The order of the low levels of LiHeH₂⁵⁺ (line with spacings R, 2R and R, R = 1.25 bohr)

Two electrons move in the continuum around fixed nuclei: Li, H(1), He and H(2) lie on a line in that order, with spacings R, 2R and R, where R = 1.25. In atomic units Ĥ = h₁ + h₂ + 1/r₁₂, with h = −∇²/2 − 3/r_Li − 1/r_H(1) − 2/r_He − 1/r_H(2). Energies omit the nuclear repulsion, 2/1.25 + 3/1.25 + 2/2.5 + 1/3.75 + 6/3.75 + 3/5 ≈ 7.267. The point group is C∞v, of whose rotations about the z axis only multiples of 45° are used to sort the states. Levels are numbered 1¹Σ⁺, 2¹Σ⁺, … in each sector. How much of their order can be proved?

Bounds are rounded outwards (lower ones down, upper ones up). Gaps come from the printed numbers.

The states of h below −1.09 are counted by the eigenvalues above 1 of its Birman–Schwinger kernel. Expanding that in 2024 Sturmians, with a bound on the rest, shows that eigenvalue number 30 is at most 0.982, so there are only 29: 11×σ + 6×π + 2×δ + φ. Gaussian orbitals |i⟩ approximate those, and 4×σ + π more allow for correlation. Bounds on their residuals prove h ≥ Σ eᵢ|i⟩⟨i| − 1.09(1 − P), where P projects on all 35. These are the main ones used below, with their radius about the centre of charge, their mean inverse distance from each kind of centre (which shows where they sit) and their e:

orbital | √⟨r²⟩ | ⟨1/r_Li⟩ | ⟨1/r_H(1)⟩ | ⟨1/r_He⟩ | ⟨1/r_H(2)⟩ | e
1σ | 2.00 | 2.98 | 0.84 | 0.27 | 0.20 | −6.065
2σ | 2.01 | 0.27 | 0.40 | 2.00 | 0.84 | −4.022
3σ | 1.40 | 0.87 | 1.43 | 0.43 | 0.29 | −3.281
1π | 2.17 | 0.78 | 0.69 | 0.31 | 0.22 | −2.504
4σ | 2.7 | 0.35 | 0.46 | 0.75 | 1.04 | −2.377
5σ | 3.0 | 0.76 | 0.49 | 0.29 | 0.25 | −2.196
2π | 2.4 | 0.35 | 0.41 | 0.63 | 0.47 | −2.086
6σ | 2.6 | 0.45 | 0.47 | 0.73 | 0.48 | −1.954

Without repulsion a configuration has its bare energy, the sum of its e. A state with an electron outside P is only known to lie above −6.065 − 1.09 = −7.155, a ceiling on every bound from these orbitals. Bazley's projection restores part of the repulsion: by Cauchy–Schwarz, 1/r₁₂ is at least the operator that is (Q r₁₂ Q)⁻¹ on a set Q of configurations and 0 elsewhere, so that replacement lowers every level. Here Q holds all 1225 products, and the true Ĥ in the same space gives upper bounds (22 s). Each gap is relative to the level's distance below the one-electron ion at −6.055.

level | leading configuration (uncertified) | its bare energy | lower | upper | gap
1¹Σ⁺ | (1σ)² 96% | −6.065 − 6.065 = −12.130 | −10.572 | −10.401 | 3.9%
1³Σ⁺ | 1σ 2σ over 99% | −6.065 − 4.022 = −10.087 | −9.819 | −9.793 | 0.70%
2¹Σ⁺ | 1σ 2σ over 99% | −6.065 − 4.022 = −10.087 | −9.819 | −9.792 | 0.72%
2³Σ⁺ | 1σ 3σ 95% | −6.065 − 3.281 = −9.346 | −8.699 | −8.675 | 0.92%
3¹Σ⁺ | 1σ 3σ 85% | −6.065 − 3.281 = −9.346 | −8.604 | −8.549 | 2.2%
3³Σ⁺ | 1σ 4σ 87% | −6.065 − 2.377 = −8.442 | −8.154 | −8.132 | 1.1%
4¹Σ⁺ | 1σ 4σ 78% | −6.065 − 2.377 = −8.442 | −8.135 | −8.103 | 1.6%
1³Π | 1σ 1π 64% | −6.065 − 2.504 = −8.569 | −7.985 | −7.966 | 0.99%
1¹Π | 1σ 2π 49% | −6.065 − 2.086 = −8.151 | −7.968 | −7.945 | 1.2%
2³Π | 1σ 2π 59% | −6.065 − 2.086 = −8.151 | −7.789 | −7.765 | 1.4%
2¹Π | 1σ 2π 43% | −6.065 − 2.086 = −8.151 | −7.759 | −7.721 | 2.3%
4³Σ⁺ | 1σ 5σ 52% | −6.065 − 2.196 = −8.261 | −7.732 | −7.707 | 1.5%
5¹Σ⁺ | 1σ 5σ 40% | −6.065 − 2.196 = −8.261 | −7.703 | −7.668 | 2.2%
5³Σ⁺ | 1σ 6σ 56% | −6.065 − 1.954 = −8.019 | −7.621 | −7.596 | 1.6%

The same calculation puts every other level at −7.565 or above, so exactly 5·1 + 2·2 + 5·3 + 2·6 = 36 states lie lower, counting each level's spin and spatial degeneracy. The proved order is 1¹Σ⁺ < {1³Σ⁺, 2¹Σ⁺} < 2³Σ⁺ < 3¹Σ⁺ < {3³Σ⁺, 4¹Σ⁺} < {1³Π, 1¹Π} < 2³Π < {2¹Π, 4³Σ⁺} < 5¹Σ⁺ < 5³Σ⁺, with overlapping enclosures in braces. Repulsion puts 4¹Σ⁺ below 1³Π, although 1σ 4σ starts 0.127 above 1σ 1π.

Separate Temple–Lehmann bounds with correlated Gaussians narrow 1¹Σ⁺ to [−10.4139266, −10.4139005], 1³Σ⁺ to [−9.7937477, −9.7936972] and 1³Π to [−7.97283, −7.96785].

Where one configuration makes up at least half of both a triplet and a singlet of the same symmetry, the best of these enclosures test Hund's rule. The means are those of the pure configuration in each spin:

configuration | levels | ⟨r₁₂⟩ | ⟨1/r₁₂⟩ | singlet − triplet | lower level
1σ 2σ | 1³Σ⁺, 2¹Σ⁺ | 3.82, 3.82 | 0.271, 0.272 | [−0.0253028, 0.0017477] | undecided
1σ 3σ | 2³Σ⁺, 3¹Σ⁺ | 1.70, 1.59 | 0.702, 0.880 | [0.071, 0.150] | triplet
1σ 4σ | 3³Σ⁺, 4¹Σ⁺ | 4.02, 4.00 | 0.325, 0.355 | [−0.003, 0.051] | undecided